Finite-size gap criteria for a 6-state chain with a matrix-product ground state

On an infinite chain with the states |0⟩, |1⟩, |2⟩, |3⟩, |4⟩, |5⟩, Ω has amplitudes ⋯A(s₁)A(s₂)⋯, where
A(0) = [[0,0,0], [0,0,0], [1,0,0]]
A(1) = [[0,0,0], [1,0,0], [0,−1,0]]
A(2) = [[0,0,1], [0,0,0], [0,0,0]]
A(3) = [[1,0,0], [0,1,0], [0,0,1]]
A(4) = [[2,0,0], [0,−2,0], [0,0,1]]
A(5) = [[0,1,0], [0,0,−2], [0,0,0]]
In H = Σhᵢ, each h projects 2 adjacent sites on the kernel of their density matrix in Ω. Bound the bulk gap Δ.

All bounds are rounded outwards (lower ones down, upper ones up). The percentage width comes from the printed bounds, as does the percentage after “at least”, which is rounded down.

The entries of A(s₁)A(s₂) give the 2-site states that occur in Ω:
(1,1): |20⟩ + |33⟩ + 2|34⟩ + 2|43⟩ + 4|44⟩ + |51⟩
(1,2): −|21⟩ + |35⟩ + 2|45⟩ + |53⟩ − 2|54⟩
(1,3): |23⟩ + |24⟩ + |32⟩ + 2|42⟩ − 2|55⟩
(2,1): |13⟩ + 2|14⟩ + |31⟩ − 2|41⟩ − 2|50⟩
(2,2): |15⟩ + |33⟩ − 2|34⟩ − 2|43⟩ + 4|44⟩ + 2|51⟩
(2,3): |12⟩ − 2|35⟩ + 4|45⟩ − 2|53⟩ − 2|54⟩
(3,1): |03⟩ + 2|04⟩ − |11⟩ + |30⟩ + |40⟩
(3,2): |05⟩ − |13⟩ + 2|14⟩ − |31⟩ − |41⟩
(3,3): |02⟩ + 2|15⟩ + |33⟩ + |34⟩ + |43⟩ + |44⟩
They span 9 of 36 dimensions. Products of length 2 span all 3×3 matrices and 3 sites have exactly 9 zero-energy states. So on any longer stretch those differ only by their end indices, and Ω is the infinite chain's only one. The range of h is the orthogonal complement, spanned by these vectors:
|00⟩; |01⟩; |10⟩; |22⟩; |25⟩; |52⟩
|34⟩ − |43⟩; |02⟩ − |15⟩ − |20⟩ + |33⟩; |02⟩ − |20⟩ − 2|33⟩ + |44⟩ − |51⟩; 2|02⟩ + |20⟩ − 2|33⟩ + |51⟩; |20⟩ − |34⟩ + |44⟩ − 3|51⟩
|03⟩ + |11⟩; |03⟩ − |30⟩; |03⟩ − |40⟩; |04⟩ + |11⟩ − |30⟩
|13⟩ − |31⟩; |05⟩ − |14⟩ − |41⟩; |05⟩ + |41⟩ − |50⟩; |05⟩ + |13⟩ + |14⟩ + |31⟩ + |41⟩ + |50⟩
|35⟩ − |53⟩; |21⟩ + |35⟩ + |45⟩ + |54⟩; 2|12⟩ + |21⟩ + |35⟩; 2|12⟩ − 2|21⟩ + |54⟩
|23⟩ − |24⟩; |23⟩ − |32⟩; |42⟩ + |55⟩; |23⟩ + |32⟩ − |42⟩

H² is H plus anticommutators, and only those of overlapping terms can be negative. Projectors obey {h₁,h₂} ≥ −c(h₁ + h₂), where c² is the largest eigenvalue x < 1 of h₁h₂. Its distinct blocks with such an x above 0:
On the 27 states connected to |002⟩ h₁ and h₂ have ranks 20 and 20; x = 0.3709
On the 8 states connected to |003⟩ h₁ and h₂ have ranks 7 and 7; (64x − 9)(x − 1)⁶ = 0; x = 9/64
On the 16 states connected to |005⟩ h₁ and h₂ have ranks 13 and 13; (x − 1)¹⁰(147456x³ − 45568x² + 3625x − 81) = 0; x = 0.1997
On the 33 states connected to |012⟩ h₁ and h₂ have ranks 23 and 23; x = 0.4051
On the 27 states connected to |022⟩ h₁ and h₂ have ranks 20 and 20; x = 0.4979
On the 38 states connected to |023⟩ h₁ and h₂ have ranks 26 and 26; x = 0.6483
On the 33 states connected to |025⟩ h₁ and h₂ have ranks 23 and 23; x = 0.5115
On the 16 states connected to |122⟩ h₁ and h₂ have ranks 13 and 13; (x − 1)¹⁰(7868025x³ − 2700289x² + 90076x − 324) = 0; x = 0.3063
On the 8 states connected to |223⟩ h₁ and h₂ have ranks 7 and 7; (121x − 9)(x − 1)⁶ = 0; x = 9/121
So c ≤ 0.806: H² ≥ (1 − 2c)H has coefficient −0.612 and fails.

Finite-size criteria. Let εₘ be the least nonzero level of m consecutive terms. Here ε₃ ≥ 0.1672, so for weights wⱼ the translates of (Σwⱼhⱼ)² sum to at least ε₃(Σwⱼ)²H/3, by Cauchy–Schwarz. That sum counts the products of terms n apart with weight qₙ = Σwⱼwⱼ₊ₙ. Compared with q₁H², it lacks only products of commuting terms, which are ≥ 0, and h² = h bounds its excess.
Knabe's flat weights: w = (1, 1, 1), q = (3, 2, 1), so 2H² + H ≥ (3²/3)·0.1672H, which is empty unless ε₃ > 1/3.
Gosset and Mozgunov's j(m + 1 − j): w = (3, 4, 3), q = (34, 24, 9), so 24H² + 10H ≥ (10²/3)·0.1672H, which is empty unless ε₃ > 3/10.

The transfer map E(X) = ΣA(s)XA(s)ᵀ is [[5,1,1], [1,5,4], [1,1,2]] on X₁₁,X₂₂,X₃₃, [[−3,−2], [−1,−1]] on X₁₂,X₂₃ (likewise transposed) and 3 on X₁₃ (likewise transposed). From (x − 1)(x − 3)²(x − 4)(x − 7)(x² + 4x + 1)² = 0 its top eigenvalue is λ = 7, with left eigenvector L = diag(1, 1, 1) and right R = diag(2, 3, 1). The next in modulus is 4, so the correlation length is 1.79.

One site has density matrix [[2,0,0,0,0,0], [0,5,0,0,0,0], [0,0,1,0,0,0], [0,0,0,6,−1,0], [0,0,0,−1,21,0], [0,0,0,0,0,7]]/42. A single mode Σₓe^(ikx)(Oₓ − ⟨O⟩)Ω is orthogonal to Ω, so Δ is at most its energy f/S, where f and S are the Fourier sums over all x of ⟨O₀†HOₓ⟩ and of the connected Cₓ = ⟨O₀†Oₓ⟩. Cₓ and S come from unrounded values. The 9 best distinct bounds from the |s⟩⟨t|, with k the best multiple of π/2 or π/3 for each O:
O | ⟨O⟩ | C₀, C₁, C₂ | f | k | S | Δ ≤
|1⟩⟨4| | 0 | 1/2, −1/21, 29/1029 | 0.6082 + 0.06435 cos k | π | 331/462 | 0.760
|3⟩⟨4| | −1/42 | 881/1764, 125/1764, 0.0354 | 0.626 − 0.0496 cos k | 0 | 0.802 | 0.719
|4⟩⟨0| | 0 | 1/21, 2/147, 2/343 | 0.0412 − 0.00257 cos k | 0 | 2/21 | 0.406
|4⟩⟨1| | 0 | 5/42, −1/21, 29/1029 | 0.0941 − 0.00978 cos k | π | 155/462 | 0.310
|4⟩⟨2| | 0 | 1/42, 1/147, 1/343 | 0.0222 − 0.00129 cos k | 0 | 1/21 | 0.440
|4⟩⟨3| | −1/42 | 251/1764, 125/1764, 0.0354 | 0.104 + 0.0344 cos k | 0 | 589/1323 | 0.311
|4⟩⟨5| | 0 | 1/6, −10/147, 38/1029 | 0.137 − 0.0187 cos k | π | 71/154 | 0.338
|5⟩⟨1| | 0 | 5/42, 1/49, 3/343 | 0.1401 − 0.03027 cos k | 0 | 4/21 | 0.577
|5⟩⟨4| | 0 | 1/2, −10/147, 38/1029 | 0.5334 + 0.07103 cos k | π | 367/462 | 0.583
Optimizing a plane wave of one tensor B that replaces the A's on 1, 2 sites (45, 270 parameters, 0.2 s) gives Δ ≤ 0.114, 0.105 at k = 0.

The lower bounds from each length follow, but no length makes a finite-size criterion positive. A semidefinite program also finds a γ for which H² − γH splits into positive m-term pieces and positive distant products, so Δ ≥ γ.
m | largest matrix | εₘ ≥ | unknowns in the program | γ | seconds
2 | 38 | 0.1948 | 61 | fails (≈ −0.19) | 0.1
3 | 196 | 0.1672 | 2678 | 0.0581 | 10

So 0.0581 ≤ Δ ≤ 0.105, a width of 45% of the upper bound. The level ε₃ exceeds Δ by at least 59%.